A lower bound worked in full for chlorine trifluoride (ClF₃), (4e, 4o)

The model geometry is planar C2v, with these bond lengths in Å: Cl–F1 1.63; Cl–F2, Cl–F3 1.72. Angle: F1–Cl–F2 87°. H is the Coulomb Hamiltonian of 4 electrons in the 4 natural orbitals of a ¹A₁ CASSCF/cc-pVDZ solution, with 20 inner orbitals (9 a₁, 1 a₂, 4 b₁, 6 b₂) kept full.

Orbitals (C2v labels; main atomic weights):
1 (a₁): σ(Cl–F1); F1 2p 47%, Cl 3p 38%
2 (a₁): mixed; F2/F3 2p 71%, F1 2p 17%
3 (b₂): σ*(Cl–F2, Cl–F3); Cl 3p 53%, F2/F3 2p 39%
4 (a₁): σ*(Cl–F1); Cl 3p 46%, F1 2p 34%

With E_pq = Σ_σ a†_pσ a_qσ, and leaving out the constant energy of the nuclei and inner orbitals, H = Σ h_pq E_pq + ½ Σ (pq|rs)(E_pq E_rs − δ_qr E_ps). The integrals below, rounded to whole millihartrees (mEh), define this finite model, whose lower bounds say nothing about the continuum. Those not related to them by permutation symmetry are zero.
h₁₁ = −1929, h₂₂ = −1716, h₃₃ = −1252, h₄₄ = −1491, h₁₂ = −186, h₁₄ = 32, h₂₄ = 14
(11|11) = 512, (22|22) = 450, (33|33) = 510, (44|44) = 670, (11|22) = 376, (11|33) = 364, (11|44) = 567, (22|33) = 449, (22|44) = 385, (33|44) = 371
(12|12) = 99, (13|13) = 32, (14|14) = 174, (23|23) = 153, (24|24) = 57, (34|34) = 17
(11|12) = 100, (11|14) = −63, (11|24) = −48, (12|14) = −71, (12|22) = −25, (12|24) = −46, (12|33) = −57, (12|44) = 138, (13|23) = −60, (13|34) = −4, (14|22) = −7, (14|24) = 84, (14|33) = 61, (14|44) = −84, (22|24) = 20, (23|34) = 31, (24|33) = 45, (24|44) = −60

Enclose its lowest singlet energy E by a trial state and a certificate short enough to check.

Energy bounds are rounded outwards (lower ones down, upper ones up), and floors on eigenvalues and the certificate's constant are rounded down. Gaps come from the printed energies.

The determinant Φ with occupations |2200⟩ has E₀ = 2h₁₁ + 2h₂₂ + (11|11) + (22|22) + 4(11|22) − 2(12|12) = −5022. These orthogonal functions have its spin:
E₄₁²Φ/2, with coupling to Φ (14|14) = 174, lies −2h₁₁ + 2h₄₄ − (11|11) + (44|44) − 4(11|22) + 4(22|44) + 2(12|12) − 2(24|24) = 1154 above it
E₃₂²Φ/2, with coupling to Φ (23|23) = 153, lies −2h₂₂ + 2h₃₃ − (22|22) + (33|33) − 4(11|22) + 4(11|33) + 2(12|12) − 2(13|13) = 1074 above it
E₄₁E₄₂Φ, with squared norm 2 and coupling to Φ 2(14|24) = 168
E₃₁E₃₂Φ, with squared norm 2 and coupling to Φ 2(13|23) = −120
E₄₂²Φ/2, with coupling to Φ (24|24) = 57
On Φ and these, H − E₀ has the lower triangle [0; 174, 1154; 153, 0, 1074; 168, 38, 0, 2426; −120, 0, 280, 34, 2598; 57, 99, 17, −212, 0, 1284]. The coefficients 1, −0.14, −0.15, −0.07, 0.06, −0.04 give E ≤ −5022 − 71.4772/1.0607 ≤ −5089.38. Full CI, which is numerically exact, gives E ≤ −5092.969, so the correlation energy E₀ − E is 70.969 mEh.

On 4 electrons, H is a sum over pairs of K = (h + h′)/3 + v, where h and h′ act on the pair's two electrons and v is their repulsion. A singlet has on average 3 singlet and 3 triplet pairs. Each costs at least K's lowest eigenvalue for its spin (the D condition). The normalized pair 11 has 2×(−1929)/3 + 512 = −774.0, and 12 has (−1929 − 1716)/3 + 376 ± 99. Here are K's blocks, as rounded lower triangles, each with a floor on its eigenvalues that was proved by exact elimination.
Singlet 11, 12, 14, 22, 24, 33, 44: [−774.0; 53.7, −740.0; −74.0, −114.3, −399.0; 99.0, −123.0, −65.1, −694.0; −100.4, −42.3, 160.0, 34.9, −627.0; 32.0, −84.9, −5.7, 153.0, 43.8, −324.7; 174.0, 118.8, −103.7, 57.0, −78.3, 17.0, −324.0] ≥ −945.9
Singlet 13, 23, 34: [−664.3; −179.0, −387.3; 67.7, 80.7, −526.3] ≥ −788.1
Triplet 12, 14, 24: [−938.0; 27.7, −747.0; −49.7, −8.0, −741.0] ≥ −953.0
Triplet 13, 23, 34: [−728.3; −59.0, −693.3; −75.7, −18.7, −560.3] ≥ −795.0
So E ≥ −3×945.9 − 3×953.0 = −5696.7, a gap of 851% of the correlation energy.

Holes give the Q condition. The full shell has the Fock elements F₁₁ = −1929 + 512 + 2×376 − 99 + 2×364 − 32 + 2×567 − 174 = 892, F₂₂ = −1716 + 450 + 2×376 − 99 + 2×449 − 153 + 2×385 − 57 = 845, F₃₃ = −1252 + 510 + 2×364 − 32 + 2×449 − 153 + 2×371 − 17 = 1424, F₄₄ = −1491 + 670 + 2×567 − 174 + 2×385 − 57 + 2×371 − 17 = 1577, F₁₂ = 27, F₁₄ = 43 and F₂₄ = 8, and the energy tr(h + F) = −1650. Its 4 holes have −F for h and the same repulsion, and form 3 singlet and 3 triplet pairs.
Singlet 11, 12, 14, 22, 24, 33, 44: [−82.7; 128.7, −104.0; −109.4, −121.7, −82.0; 99.0, −48.1, −65.1, −113.3; −100.4, −67.3, 213.0, 24.5, −365.3; 32.0, −84.9, −5.7, 153.0, 43.8, −439.3; 174.0, 118.8, −139.1, 57.0, −88.6, 17.0, −381.3] ≥ −530.3
Singlet 13, 23, 34: [−376.0; −126.0, −154.3; 42.7, 73.3, −612.3] ≥ −639.9
Triplet 12, 14, 24: [−302.0; 20.3, −430.0; −24.7, 45.0, −479.3] ≥ −510.8
Triplet 13, 23, 34: [−440.0; −6.0, −460.3; −50.7, −11.3, −646.3] ≥ −658.9
So E ≥ −1650 − 3×639.9 − 3×658.9 = −5546.4, a gap of 639%.

Subtracting squares first does better. Let γ_pq = ⟨E_pq⟩ and Γ_pq,rs = Σ_στ ⟨a†_pσ a†_qτ a_sτ a_rσ⟩ = Γ_qp,sr = Γ_rs,pq in a real state, so that ⟨H⟩ = Σ h_pq γ_pq + ½ Σ (pr|qs) Γ_pq,rs. ‖B‖² is ⟨B†B⟩ summed over any spin components, P†_pq = a†_p↑a†_q↓ + a†_q↑a†_p↓ (one term if p = q), and σ_pq = a†_p σ a_q with Pauli's matrices.
s₁ = ‖P†₂₂ − 0.61P†₁₂ + 0.29P†₃₃‖² = 1.8283 − 0.3721γ₁₁ − 1.3721γ₂₂ − 0.0841γ₃₃ + 1.22γ₁₂ + 0.3721Γ₁₂,₁₂ + 0.3721Γ₁₂,₂₁ + 0.5Γ₂₂,₂₂ + 0.04205Γ₃₃,₃₃ − 1.22Γ₁₂,₂₂ − 0.3538Γ₁₂,₃₃ + 0.29Γ₂₂,₃₃
s₂ = ‖P†₁₁ − 0.98P†₁₄ + 0.65P†₂₂ + 0.2P†₄₄‖² = 3.3833 − 1.9604γ₁₁ − 0.4225γ₂₂ − 1.0004γ₄₄ + 2.352γ₁₄ + 0.5Γ₁₁,₁₁ + 0.9604Γ₁₄,₁₄ + 0.9604Γ₁₄,₄₁ + 0.21125Γ₂₂,₂₂ + 0.02Γ₄₄,₄₄ − 1.96Γ₁₁,₁₄ + 0.65Γ₁₁,₂₂ + 0.2Γ₁₁,₄₄ − 1.274Γ₁₄,₂₂ − 0.392Γ₁₄,₄₄ + 0.13Γ₂₂,₄₄
s₃ = ‖P†₁₄ − 0.66P†₁₂ + 0.35P†₂₄ − 0.13P†₄₄‖² = 3.1331 − 1.4356γ₁₁ − 0.5581γ₂₂ − 1.1394γ₄₄ − 0.7γ₁₂ + 0.722γ₁₄ + 1.411γ₂₄ + 0.4356Γ₁₂,₁₂ + 0.4356Γ₁₂,₂₁ + Γ₁₄,₁₄ + Γ₁₄,₄₁ + 0.1225Γ₂₄,₂₄ + 0.1225Γ₂₄,₄₂ + 0.00845Γ₄₄,₄₄ − 1.32Γ₁₂,₁₄ − 0.462Γ₁₂,₂₄ − 1.32Γ₁₂,₄₁ − 0.462Γ₁₂,₄₂ + 0.1716Γ₁₂,₄₄ + 0.7Γ₁₄,₂₄ + 0.7Γ₁₄,₄₂ − 0.26Γ₁₄,₄₄ − 0.091Γ₂₄,₄₄
s₄ = ‖P†₂₂ + 0.69P†₁₁ + 0.21P†₃₃ + 0.14P†₄₄‖² = 1.5398 − 0.4761γ₁₁ − γ₂₂ − 0.0441γ₃₃ − 0.0196γ₄₄ + 0.23805Γ₁₁,₁₁ + 0.5Γ₂₂,₂₂ + 0.02205Γ₃₃,₃₃ + 0.0098Γ₄₄,₄₄ + 0.69Γ₁₁,₂₂ + 0.1449Γ₁₁,₃₃ + 0.0966Γ₁₁,₄₄ + 0.21Γ₂₂,₃₃ + 0.14Γ₂₂,₄₄ + 0.0294Γ₃₃,₄₄
s₅ = ‖P†₁₄ + 0.83P†₂₄ − 0.66P†₁₁‖² = 3.8134 − 1.4356γ₁₁ − 0.6889γ₂₂ − 1.6889γ₄₄ − 1.66γ₁₂ + 1.32γ₁₄ + 0.2178Γ₁₁,₁₁ + Γ₁₄,₁₄ + Γ₁₄,₄₁ + 0.6889Γ₂₄,₂₄ + 0.6889Γ₂₄,₄₂ − 1.32Γ₁₁,₁₄ − 1.0956Γ₁₁,₂₄ + 1.66Γ₁₄,₂₄ + 1.66Γ₁₄,₄₂
s₆ = ‖P†₁₁ + 0.54P†₁₂ + 0.22P†₄₄ − 0.22P†₂₄‖² = 1.7284 − 1.2916γ₁₁ − 0.34γ₂₂ − 0.0968γ₄₄ − 1.08γ₁₂ + 0.2376γ₁₄ + 0.0968γ₂₄ + 0.5Γ₁₁,₁₁ + 0.2916Γ₁₂,₁₂ + 0.2916Γ₁₂,₂₁ + 0.0484Γ₂₄,₂₄ + 0.0484Γ₂₄,₄₂ + 0.0242Γ₄₄,₄₄ + 1.08Γ₁₁,₁₂ − 0.44Γ₁₁,₂₄ + 0.22Γ₁₁,₄₄ − 0.2376Γ₁₂,₂₄ − 0.2376Γ₁₂,₄₂ + 0.2376Γ₁₂,₄₄ − 0.0968Γ₂₄,₄₄
s₇ = ‖σ₃₃ + 0.18σ₄₄‖² = 3γ₃₃ + 0.0972γ₄₄ − 3Γ₃₃,₃₃ − 0.36Γ₃₄,₃₄ − 0.72Γ₃₄,₄₃ − 0.0972Γ₄₄,₄₄
s₈ = ‖σ₄₄ − 0.18σ₃₃‖² = 0.0972γ₃₃ + 3γ₄₄ − 0.0972Γ₃₃,₃₃ + 0.36Γ₃₄,₃₄ + 0.72Γ₃₄,₄₃ − 3Γ₄₄,₄₄
s₉ = ‖P†₁₄ + 0.64P†₂₄ − 0.56P†₂₂‖² = 3.1328 − γ₁₁ − 0.7232γ₂₂ − 1.4096γ₄₄ − 1.28γ₁₂ + 0.7168γ₂₄ + Γ₁₄,₁₄ + Γ₁₄,₄₁ + 0.1568Γ₂₂,₂₂ + 0.4096Γ₂₄,₂₄ + 0.4096Γ₂₄,₄₂ − 1.12Γ₁₄,₂₂ + 1.28Γ₁₄,₂₄ + 1.28Γ₁₄,₄₂ − 0.7168Γ₂₂,₂₄
s₁₀ = ‖E₂₃ + 0.19E₃₂ − 0.09E₃₁‖² = 0.0081γ₁₁ + 0.0361γ₂₂ + γ₃₃ − 0.0342γ₁₂ + 0.0081Γ₁₃,₃₁ + 1.0361Γ₂₃,₃₂ − 0.18Γ₁₂,₃₃ − 0.0342Γ₁₃,₃₂ + 0.38Γ₂₂,₃₃

In ⟨H⟩ − 59s₁ − 51s₂ − 97s₃ − 82s₄ − 58s₅ − 139s₆ − 56.8s₇ − 86.6s₈ − 16s₉ − 18s₁₀, these coefficients change:
constant: −1.8283×59 − 3.3833×51 − 3.1331×97 − 1.5398×82 − 3.8134×58 − 1.7284×139 − 3.1328×16 ≥ −1222.15
γ₁₁: −1929 + 0.3721×59 + 1.9604×51 + 1.4356×97 + 0.4761×82 + 1.4356×58 + 1.2916×139 + 16 − 0.0081×18 ≈ −1350.12
γ₂₂: −1716 + 1.3721×59 + 0.4225×51 + 0.5581×97 + 82 + 0.6889×58 + 0.34×139 + 0.7232×16 − 0.0361×18 ≈ −1379.23
γ₃₃: −1252 + 0.0841×59 + 0.0441×82 − 3×56.8 − 0.0972×86.6 − 18 ≈ −1440.24
γ₄₄: −1491 + 1.0004×51 + 1.1394×97 + 0.0196×82 + 1.6889×58 + 0.0968×139 − 0.0972×56.8 − 3×86.6 + 1.4096×16 ≈ −1459.21
γ₁₂: −372 − 1.22×59 + 0.7×97 + 1.66×58 + 1.08×139 + 1.28×16 + 0.0342×18 ≈ −108.58
γ₁₄: 64 − 2.352×51 − 0.722×97 − 1.32×58 − 0.2376×139 ≈ −235.57
γ₂₄: 28 − 1.411×97 − 0.0968×139 − 0.7168×16 ≈ −133.79
Γ₁₁,₁₁: 256 − 0.5×51 − 0.23805×82 − 0.2178×58 − 0.5×139 ≈ 128.85
Γ₁₂,₁₂: 376 − 0.3721×59 − 0.4356×97 − 0.2916×139 ≈ 271.26
Γ₁₂,₂₁: 99 − 0.3721×59 − 0.4356×97 − 0.2916×139 ≈ −5.74
Γ₁₃,₃₁: 32 − 0.0081×18 ≈ 31.85
Γ₁₄,₁₄: 567 − 0.9604×51 − 97 − 58 − 16 ≈ 347.02
Γ₁₄,₄₁: 174 − 0.9604×51 − 97 − 58 − 16 ≈ −45.98
Γ₂₂,₂₂: 225 − 0.5×59 − 0.21125×51 − 0.5×82 − 0.1568×16 ≈ 141.22
Γ₂₃,₃₂: 153 − 1.0361×18 ≈ 134.35
Γ₂₄,₂₄: 385 − 0.1225×97 − 0.6889×58 − 0.0484×139 − 0.4096×16 ≈ 319.88
Γ₂₄,₄₂: 57 − 0.1225×97 − 0.6889×58 − 0.0484×139 − 0.4096×16 ≈ −8.12
Γ₃₃,₃₃: 255 − 0.04205×59 − 0.02205×82 + 3×56.8 + 0.0972×86.6 ≈ 429.53
Γ₃₄,₃₄: 371 + 0.36×56.8 − 0.36×86.6 ≈ 360.27
Γ₃₄,₄₃: 17 + 0.72×56.8 − 0.72×86.6 ≈ −4.46
Γ₄₄,₄₄: 335 − 0.02×51 − 0.00845×97 − 0.0098×82 − 0.0242×139 + 0.0972×56.8 + 3×86.6 ≈ 594.31
Γ₁₁,₁₂: 200 − 1.08×139 = 49.88
Γ₁₁,₁₄: −126 + 1.96×51 + 1.32×58 = 50.52
Γ₁₁,₂₂: 99 − 0.65×51 − 0.69×82 = 9.27
Γ₁₁,₂₄: −142 + 1.0956×58 + 0.44×139 ≈ −17.3
Γ₁₁,₃₃: 32 − 0.1449×82 ≈ 20.12
Γ₁₁,₄₄: 174 − 0.2×51 − 0.0966×82 − 0.22×139 ≈ 125.3
Γ₁₂,₁₄: −96 + 1.32×97 = 32.04
Γ₁₂,₂₂: −50 + 1.22×59 = 21.98
Γ₁₂,₂₄: −92 + 0.462×97 + 0.2376×139 ≈ −14.16
Γ₁₂,₃₃: −120 + 0.3538×59 + 0.18×18 ≈ −95.89
Γ₁₂,₄₁: −142 + 1.32×97 = −13.96
Γ₁₂,₄₂: −14 + 0.462×97 + 0.2376×139 ≈ 63.84
Γ₁₂,₄₄: 168 − 0.1716×97 − 0.2376×139 ≈ 118.33
Γ₁₃,₃₂: −120 + 0.0342×18 ≈ −119.38
Γ₁₄,₂₂: −92 + 1.274×51 + 1.12×16 ≈ −9.11
Γ₁₄,₂₄: 276 − 0.7×97 − 1.66×58 − 1.28×16 = 91.34
Γ₁₄,₄₂: 168 − 0.7×97 − 1.66×58 − 1.28×16 = −16.66
Γ₁₄,₄₄: −168 + 0.392×51 + 0.26×97 ≈ −122.79
Γ₂₂,₂₄: 40 + 0.7168×16 ≈ 51.47
Γ₂₂,₃₃: 153 − 0.29×59 − 0.21×82 − 0.38×18 = 111.83
Γ₂₂,₄₄: 57 − 0.13×51 − 0.14×82 = 38.89
Γ₂₄,₄₄: −120 + 0.091×97 + 0.0968×139 ≈ −97.72
Γ₃₃,₄₄: 17 − 0.0294×82 ≈ 14.59
Sharing each, unrounded, among its equal moments gives new integrals, and a new K.
Singlet 11, 12, 14, 22, 24, 33, 44: [−642.39; 9.68, −644.26; −19.80, −13.26, −635.40; 9.27, −10.05, −6.44, −637.05; −12.23, −14.42, 19.24, 4.86, −634.38; 20.12, −67.80, −5.66, 111.83, 43.84, −101.10; 125.30, 83.67, −142.35, 38.89, −100.63, 14.59, 215.82] ≥ −661.05
Singlet 13, 23, 34: [−534.27; −134.79, −356.47; 17.74, 53.70, −610.67] ≥ −652.08
Triplet 12, 14, 24: [−632.78; 0.70, −543.44; 0.26, 35.90, −618.14] ≥ −632.79
Triplet 13, 23, 34: [−597.97; −15.41, −625.17; −25.74, 8.30, −601.75] ≥ −632.79
So E ≥ −1222.15 − 3×661.05 − 3×632.79 = −5103.67, a gap of 15%, and with the short trial state −5103.67 ≤ E ≤ −5089.38.

What each square buys, with the weights optimized afresh each time:
square | E ≥ with those up to it | E ≥ with all but it
s₁ | −5480 | −5157.2
s₂ | −5360 | −5158.0
s₃ | −5256.8 | −5254.0
s₄ | −5219.7 | −5181.3
s₅ | −5188.2 | −5165.7
s₆ | −5153.4 | −5171.4
s₇ | −5133.5 | −5121.3
s₈ | −5116.5 | −5125.7
s₉ | −5109.1 | −5111.9
s₁₀ | −5103.1 | −5109.1

A semidefinite program over all squares of aa, a†a† and a†a (DQG) certifies −5093.227 (a gap of 0.36%, in 0.03 s). Adding T1 and T2′, the sums of two squares of cubic operators whose three-electron terms cancel, gives −5092.970 (exact but for rounding).